Density-matrix conditions for a 2×4 ladder in the Hubbard model

The eight sites have one orbital each, and the 10 bonds are 1–2–3–4, 5–6–7–8, 1–5, 2–6, 3–7 and 4–8. The Hamiltonian is H = −t Σ hᵢⱼ + U Σ nᵢ↑nᵢ↓, where hᵢⱼ = Σσ (c†ᵢσ cⱼσ + h.c.) hops along a bond. Here t = 1 and U = 8, so energies are in units of t.

We bound E₀, the lowest energy of this finite lattice model with seven electrons and any spin, by minimizing ⟨H⟩ under conditions that every two-electron density matrix obeys. The dual solutions are verified in interval arithmetic.

Bounds are rounded outwards (lower ones down, upper ones up). Gaps, gains and their percentages come from the printed numbers.

The one-electron levels are ±2.618, ±1.618, ±0.618 and ±0.382, so seven free electrons leave an open shell, with one in the orbital at −0.382. The best determinant found gives E₀ ≤ −3.393 and a Lanczos vector of spin 1/2 over 3920 determinants gives E₀ ≤ −4.406, a correlation energy of 1.013.

Averaged over spin rotations and the four permutations of the sites that preserve H, the one- and two-electron density matrices have 316 distinct entries, which fix ⟨H⟩ and are tied by ⟨Σnᵢ⟩ = 7 and ⟨c†c(Σnᵢ − 7)⟩ = 0. Condition D asks for ⟨A†A⟩ ≥ 0 for every combination A of products cc, which gives blocks of 36 singlet and 28 triplet pairs. Alone, it lets all 21 electron pairs take the ground state of two electrons with the one-body terms divided by 6. That energy is at least −0.7660 for a singlet and −0.7061 for a triplet, so E₀ ≥ 21×(−0.7660) = −16.0860. This puts 5.94 electrons in one orbital.

Q does the same for c†c†, and G for c†c less a constant, with 64 charge and 64 spin operators. T1 and T2 ask for ⟨A†A + AA†⟩ ≥ 0 with A made of ccc or of c†cc, in which three-electron terms cancel; T2 has 512 spin-½ and 224 spin-3/2 operators. Symmetry splits the blocks further.

conditions | largest block | seconds | E₀ ≥ | gap/correlation energy
DQ | 12 | 0.2 | −7.400 | 296%
DG | 16 | 0.4 | −5.920 | 149%
DQG | 16 | 0.5 | −5.749 | 133%
DQG + T1 | 42 | 1.1 | −5.183 | 77%
DQG + T2 terms within a bond | 17 | 0.3 | −5.703 | 128%
DQG + T2 terms on any two sites | 44 | 0.5 | −5.345 | 93%
DQG + T1 + T2 | 128 | 6.0 | −4.938 | 53%
DQG at Sᶻ = ½, without the spin average | 32 | 2.6 | −5.635 | 121%

The optima found violate the missing conditions by these lowest eigenvalues, for A with a unit vector of coefficients over distinct products of spin orbitals.

optimum | Q (singlet, triplet) | G (charge, spin) | T1 (spin ½, 3/2) | T2 (spin ½, 3/2)
D | −2.3, −2.3 | −4.2, −15 | −2.4, −2.4 | −15, −15
DQ | imposed | −0.49, −0.55 | −0.16, −0.11 | −0.60, −0.62
DG | −0.055, −0.0092 | imposed | −0.10, −0.052 | −0.15, −0.075
DQG | imposed | imposed | −0.096, −0.040 | −0.13, −0.083
DQG + T1 | imposed | imposed | imposed | −0.040, −0.047

A most violated T2 operator at the DQG optimum has 0.3%, 57.8% and 41.9% of its weight on one, two and three sites. Of the 0.811 that T1 and T2 gain together, T1 alone brings 70% and T2 within bonds 6%. Taking one block out of DQG lowers its unrounded bound by 1.219 for D's singlets, 0.376 for G's spin block, 0.170 for Q's singlets, 0.080 for G's charge block and 0.019 for D's triplets, and by under 0.001 for Q's triplets. Some of the uncertified optimal moments compare with the symmetry-averaged trial state's as follows.

moment | DQ | DQG | all five | trial state
⟨n₁⟩ | 0.876 | 0.890 | 0.895 | 0.882
⟨n₂⟩ | 0.874 | 0.860 | 0.855 | 0.868
⟨n₁↑n₁↓⟩ | 0.009 | 0.014 | 0.023 | 0.025
⟨n₂↑n₂↓⟩ | 0.010 | 0.019 | 0.029 | 0.035
⟨h₁₂⟩ | 0.841 | 0.699 | 0.688 | 0.658
⟨h₁₅⟩ | 0.928 | 0.720 | 0.665 | 0.658
⟨h₂₃⟩ | 0.956 | 0.736 | 0.692 | 0.784
⟨h₂₆⟩ | 0.440 | 0.548 | 0.563 | 0.402
⟨S₁·S₂⟩ | −0.494 | −0.271 | −0.262 | −0.225
⟨S₁·S₅⟩ | −0.613 | −0.325 | −0.279 | −0.241
⟨S₂·S₃⟩ | −0.598 | −0.222 | −0.198 | −0.325
⟨S₂·S₆⟩ | −0.128 | −0.155 | −0.155 | −0.078
natural occupation 3 | 1.555 | 1.237 | 1.229 | 1.418
natural occupation 4 | 1.055 | 1.021 | 0.938 | 0.892
natural occupation 5 | 0.216 | 0.505 | 0.513 | 0.494

As U varies, the first three rungs give these lower bounds.

U | best determinant | trial spin | E₀ ≤ | DQ | DG | DQG | last gap/correlation energy
−4 | −16.951 | 1/2 | −17.972 | −85.061 | −19.300 | −19.257 | 126%
1 | −8.592 | 1/2 | −8.713 | −9.066 | −8.796 | −8.775 | 51%
2 | −7.101 | 1/2 | −7.580 | −8.504 | −7.871 | −7.811 | 48%
4 | −4.951 | 1/2 | −5.972 | −7.903 | −6.779 | −6.669 | 68%
8 | −3.393 | 1/2 | −4.406 | −7.400 | −5.920 | −5.749 | 133%
16 | −2.745 | 1/2 | −3.377 | −7.060 | −5.442 | −5.195 | 288%